Lower bounds from smaller clusters, for a negative biexciton with hole mass 5 and electron mass 1 in a plane

Five point charges move in a continuous plane, with H = Σ pᵢ²/2mᵢ + Σᵢ<ⱼ qᵢqⱼ/rᵢⱼ and ħ = 1. Particles 1 to 5 have charges +1, +1, −1, −1, −1 and masses 5, 5, 1, 1, 1. E is the bottom of the spectrum, at zero total momentum. No exclusion principle is imposed, as if identical particles were bosons or all had different internal states. Labels such as 13 name groups of particles. Bound E by splitting H.

Bounds are rounded outwards (lower ones down, upper ones up). Gaps, and percentages of them, come from the printed numbers.

If H is split into pieces, E is at least the sum of their ground energies. An attraction −g/r with kinetic energy νk²/2, where the momentum k is conjugate to the separation, has the ground energy −2g²/ν. An isolated pair has ν = 1/mᵢ + 1/mⱼ:
attracting pairs | g | ν | energy alone
13, 14, 15, 23, 24, 25 | 1 | 1.2 | −5/3

Drop the repulsions (12, 34, 35, 45) and divide each particle's kinetic energy equally among its attractions. Rounded down, the pairs get ν₁₃ = ν₁₄ = ν₁₅ = ν₂₃ = ν₂₄ = ν₂₅ = 17/30, so E ≥ −2[6 × 1/(17/30)] ≥ −21.177. Tuning the shares was found to gain under 1%.

At zero total momentum p₁ can be eliminated, and any combination Σcₙpₙ with cⱼ − cᵢ = 1 (and c₁ = 0) is conjugate to the separation of i and j. A semidefinite program picks
k₁₃ = 0.297p₂ + p₃ + 0.187p₄ + 0.187p₅, ν₁₃ = 0.754
k₁₄ = 0.297p₂ + 0.187p₃ + p₄ + 0.187p₅, ν₁₄ = 0.754
k₁₅ = 0.297p₂ + 0.187p₃ + 0.187p₄ + p₅, ν₁₅ = 0.754
k₂₃ = −0.297p₂ + 0.703p₃ − 0.111p₄ − 0.111p₅, ν₂₃ = 0.754
k₂₄ = −0.297p₂ − 0.111p₃ + 0.703p₄ − 0.111p₅, ν₂₄ = 0.754
k₂₅ = −0.297p₂ − 0.111p₃ − 0.111p₄ + 0.703p₅, ν₂₅ = 0.754
To three decimals, Σνk² is 0.399p₂² + 1.198p₃² + 1.198p₄² + 1.198p₅² + 0.4p₂·p₃ + 0.4p₂·p₄ + 0.4p₂·p₅ + 0.4p₃·p₄ + 0.4p₃·p₅ + 0.4p₄·p₅, and twice the kinetic energy is 0.4p₂² + 1.2p₃² + 1.2p₄² + 1.2p₅² + 0.4p₂·p₃ + 0.4p₂·p₄ + 0.4p₂·p₅ + 0.4p₃·p₄ + 0.4p₃·p₅ + 0.4p₄·p₅. Unrounded, the latter minus the former is positive semidefinite. So E ≥ −2[6 × 1/0.754] ≥ −15.916.

A triple can also keep part of a repulsion. Each takes a positive part of the kinetic form, which fixes its three ν (rounded here, with their shares of the isolated values; the rest of each is spent in triples that lack that pair). Its energy is at least inf (hφ)/φ for its Hamiltonian h and any φ > 0 (Barta). Here log φ is a polynomial of 255 terms in compactified distances, and Bernstein expansions verify the infimum. With optimized shares:
134 (and likewise 135, 145, 234, 235, 245): potential −0.385/r₁₃ − 0.385/r₁₄ + 0.5/r₃₄, with ν₁₃ = 0.3292 (27%), ν₁₄ = 0.3292 (27%), ν₃₄ = 0.1357 (6.8%). Its pair 13 alone would have −0.9005, and the triple is above −0.9129.
123 (and likewise 124, 125): potential −0.23/r₁₃ − 0.23/r₂₃ + (1/3)/r₁₂, with ν₁₃ = 0.2584 (22%), ν₂₃ = 0.2584 (22%), ν₁₂ = 0.0018 (0.45%). Its pair 13 alone would have −0.4094, and the triple is above −0.4243.
So E ≥ −6 × 0.9129 − 3 × 0.4243 ≥ −6.751.

From above, 300 correlated Gaussians give E ≤ −4.240, in ball arithmetic. Relative to that energy:
pieces | E ≥ | gap | seconds
pairs, equal shares | −21.177 | 399% | –
pairs, mixed momenta | −15.916 | 275% | 0.01
triples | −6.751 | 59% | 33
Thus −6.751 ≤ E ≤ −4.240, from the row for triples. Triples close 78% of the gap that pairs leave.

The rest is uncertified. The triples' own trial energies add up to −6.670, so up to about 3.2% of their gap comes from bounding them, and the rest from the splitting. With the repulsions dropped, the best triples would give about −14.9. In the Gaussian state the repulsion is 1.68 (12) and 3.81 (34, 35, 45), or 47% of the pairs' gap of 11.676. Each triple's mean in that state exceeds its bound. The last column is the loss, relative to |E|, of the best splitting without that triple and its copies.
triple | mean | excess, over all copies | loss without it
134 (×6) | −0.5973 | 1.8936 | 91%
123 (×3) | −0.2189 | 0.6162 | 41%

The relaxations' optimal ⟨1/r⟩, beside the Gaussian state's:
pairs | coupling | pairs' optimum | triples' optimum | Gaussians
12 | +1 | dropped | 0.98 | 1.68
13, 14, 15, 23, 24, 25 | −1 | 5.31 | 2.5 | 2.33
34, 35, 45 | +1 | dropped | 0.33 | 1.27